Intermediate Hamiltonians for an ion with a frozen exponential core

In the continuum in three dimensions, H = −½∇² + V(r) in atomic units, with V(r) = −6/r − 2(1/r + 6)e^(−12r). Bound the lowest level E with ℓ = 0 and with ℓ = 1, by splitting off a solvable Coulomb Hamiltonian H₀ and projecting the rest on N functions. Errors, in brackets, are relative to the binding energy.

Bounds are rounded outwards (lower ones down, upper ones up), and the Sturmians' κ and Z in the safe direction. Errors come from the printed numbers.

Write H = H₀ + W with W > 0. By Cauchy–Schwarz, W ≥ Σ|i⟩(B⁻¹)ᵢⱼ⟨j| for any N functions, where Bᵢⱼ = ⟨i|1/W|j⟩. Bazley takes H₀'s lowest eigenstates, so the levels are bounded below by those of an N×N matrix, but capped at the first level of H₀ that is left out. Ritz's upper bound uses ⟨i|W|j⟩ in place of B⁻¹. Integrals and eigenvalues are enclosed in interval arithmetic, and errors are measured from the middle of a validated node count's interval. The tables give that matrix's lowest eigenvalue, the cap, and the resulting bounds.

For ℓ = 0, −23.5825394 < E < −23.5825392, and the next level is between −5.016 and −5.015. The base potential −8/r leaves W = 2/r + (−2/r − 12)e^(−12r). H₀'s levels begin −32, −8 and −32/9, and its first two reduced radial functions are r e^(−8r) and (1 − 4r)r e^(−4r). In the first, ⟨1/W⟩ ≈ 0.1257128, whose inverse 7.95464 replaces ⟨W⟩ = 2928/343 ≈ 8.53644. For N = 2, with normalized functions, B ≈ [[0.1257128, −0.02765985], [−0.02765985, 0.3784038]] and B⁻¹ ≈ [[8.08466, 0.590958], [0.590958, 2.68588]].
N | matrix's lowest | cap | lower | Ritz | lower, next level
1 | −24.045 | −8 | −24.05 (2.0%) | −23.46 (0.52%) | −8.00 (60%)
2 | −23.934 | −32/9 | −23.94 (1.5%) | −23.522 (0.26%) | −5.30 (5.7%)
3 | −23.908 | −2 | −23.91 (1.4%) | −23.532 (0.21%) | −5.23 (4.3%)
4 | −23.897 | −1.28 | −23.90 (1.3%) | −23.535 (0.20%) | −5.21 (3.9%)
6 | −23.889 | −32/49 | −23.89 (1.3%) | −23.538 (0.19%) | −5.19 (3.5%)

Bound Coulomb states are not complete, but the Sturmians Sₙ, which are r e^(−κr) times Laguerre polynomials orthonormal in the weight 1/r, are. With a base −Z/r, they make H₀ + ½κ² diagonal, with entries κ(n + 1) − Z for n = 0, 1, …. Projecting W on Sₙ/r then proves E ≥ −½κ² if that diagonal plus B⁻¹ is positive, and no omitted entry is negative. Any Z ≥ 8 keeps W positive, and Z is taken about as large as the omitted entries allow. The Ritz column uses its own κ, at which −½κ² is its result. For N = 1, κ = 6.8731 and Z = 13.7 give the entries −6.8269 and 0.0462, and B⁻¹ ≈ 6.826966 lifts the first to 0.000066. For N = 2, κ = 6.86821 and Z = 20 give the entries −13.13179, −6.26358 and 0.60463. Then B ≈ [[0.07607197, 0.002595151], [0.002595151, 0.07450998]], and the sum [[0.0292942, −0.458395], [−0.458395, 7.17341]] has determinant 0.000013.
N | κ | Z | lower | Sturmian Ritz | time
1 | 6.8731 | 13.7 | −23.620 (0.16%) | −23.33 (1.1%) | 60 ms
2 | 6.86821 | 20 | −23.5862 (0.016%) | −23.551 (0.13%) | 0.1 s
3 | 6.867718 | 27 | −23.58278 (0.0010%) | −23.5786 (0.017%) | 0.2 s
4 | 6.8676857 | 34 | −23.582554 (0.000062%) | −23.58212 (0.0018%) | 0.3 s
From below, one Sturmian beats the best result with six bound states.

For ℓ = 1, −4.5944892 < E < −4.5944891, and the next level is between −2.0298 and −2.0297. With the base −8/r, H₀'s levels begin −8, −32/9 and −2, and its first two reduced radial functions are r²e^(−4r) and (1 − 4r/3)r²e^(−8r/3). In the first, ⟨1/W⟩ ≈ 0.316559, whose inverse 3.15897 replaces ⟨W⟩ = 3.77472. For N = 2, with normalized functions, B ≈ [[0.3165590, −0.1085644], [−0.1085644, 0.7823046]] and B⁻¹ ≈ [[3.31683, 0.460293], [0.460293, 1.34215]].
N | matrix's lowest | cap | lower | Ritz | lower, next level
1 | −4.841 | −32/9 | −4.85 (5.6%) | −4.22 (8.2%) | −3.56 (75%)
2 | −4.766 | −2 | −4.77 (3.8%) | −4.503 (2.0%) | −2.14 (5.4%)
3 | −4.745 | −1.28 | −4.75 (3.4%) | −4.529 (1.4%) | −2.117 (4.3%)
4 | −4.736 | −8/9 | −4.74 (3.2%) | −4.539 (1.2%) | −2.108 (3.9%)
6 | −4.728 | −0.5 | −4.73 (2.9%) | −4.546 (1.1%) | −2.102 (3.6%)

The deeper base −24/r, tuned for N = 6, has the levels −72, −32 and −18. In its lowest state, ⟨1/W⟩ ≈ 0.01180722, whose inverse 84.6939 replaces ⟨W⟩ = 8428/81 ≈ 104.049. For N = 2, with normalized functions, B ≈ [[0.01180722, −0.004040061], [−0.004040061, 0.02899519]] and B⁻¹ ≈ [[88.9340, 12.3917], [12.3917, 36.2151]].
N | matrix's lowest | cap | lower | Ritz | lower, next level
1 | 12.69 | −32 | −32.0 (596%) | 32.1 (799%) | −32.0 (1480%)
2 | −3.354 | −18 | −18.0 (292%) | −2.65 (42%) | −18.0 (787%)
3 | −4.5575 | −11.52 | −11.52 (151%) | −4.49 (2.3%) | −11.52 (468%)
4 | −4.6047 | −8 | −8.00 (74%) | −4.583 (0.25%) | −8.00 (294%)
6 | −4.6049 | −4.5 | −4.605 (0.23%) | −4.583 (0.25%) | −4.50 (122%)
The cap sets the lower bound on E at N = 1, 2, 3 and 4.

With Sturmians, the entries are κ(n + 2) − Z. For N = 1, κ = 3.0336 and Z = 9.1 give the entries −3.0328 and 0.0008, and B⁻¹ ≈ 3.032812 lifts the first to 0.000012. For N = 2, κ = 3.03182 and Z = 12.1 give the entries −6.03636, −3.00454 and 0.02728. Then B ≈ [[0.16563511, 0.0021283712], [0.0021283712, 0.16682812]], and the sum [[0.001997, −0.07704], [−0.07704, 2.991]] has determinant 0.000038.
N | κ | Z | lower | Sturmian Ritz | time
1 | 3.0336 | 9.1 | −4.6014 (0.15%) | −4.5889 (0.12%) | 40 ms
2 | 3.03182 | 12.1 | −4.5960 (0.033%) | −4.5916 (0.063%) | 0.1 s
3 | 3.03148 | 15.1 | −4.59494 (0.0098%) | −4.5930 (0.032%) | 0.2 s
4 | 3.031384 | 18 | −4.59465 (0.0035%) | −4.59381 (0.015%) | 0.3 s
6 | 3.0313389 | 24 | −4.594508 (0.00041%) | −4.59435 (0.0030%) | 0.5 s
From below, one Sturmian beats the best result with six bound states.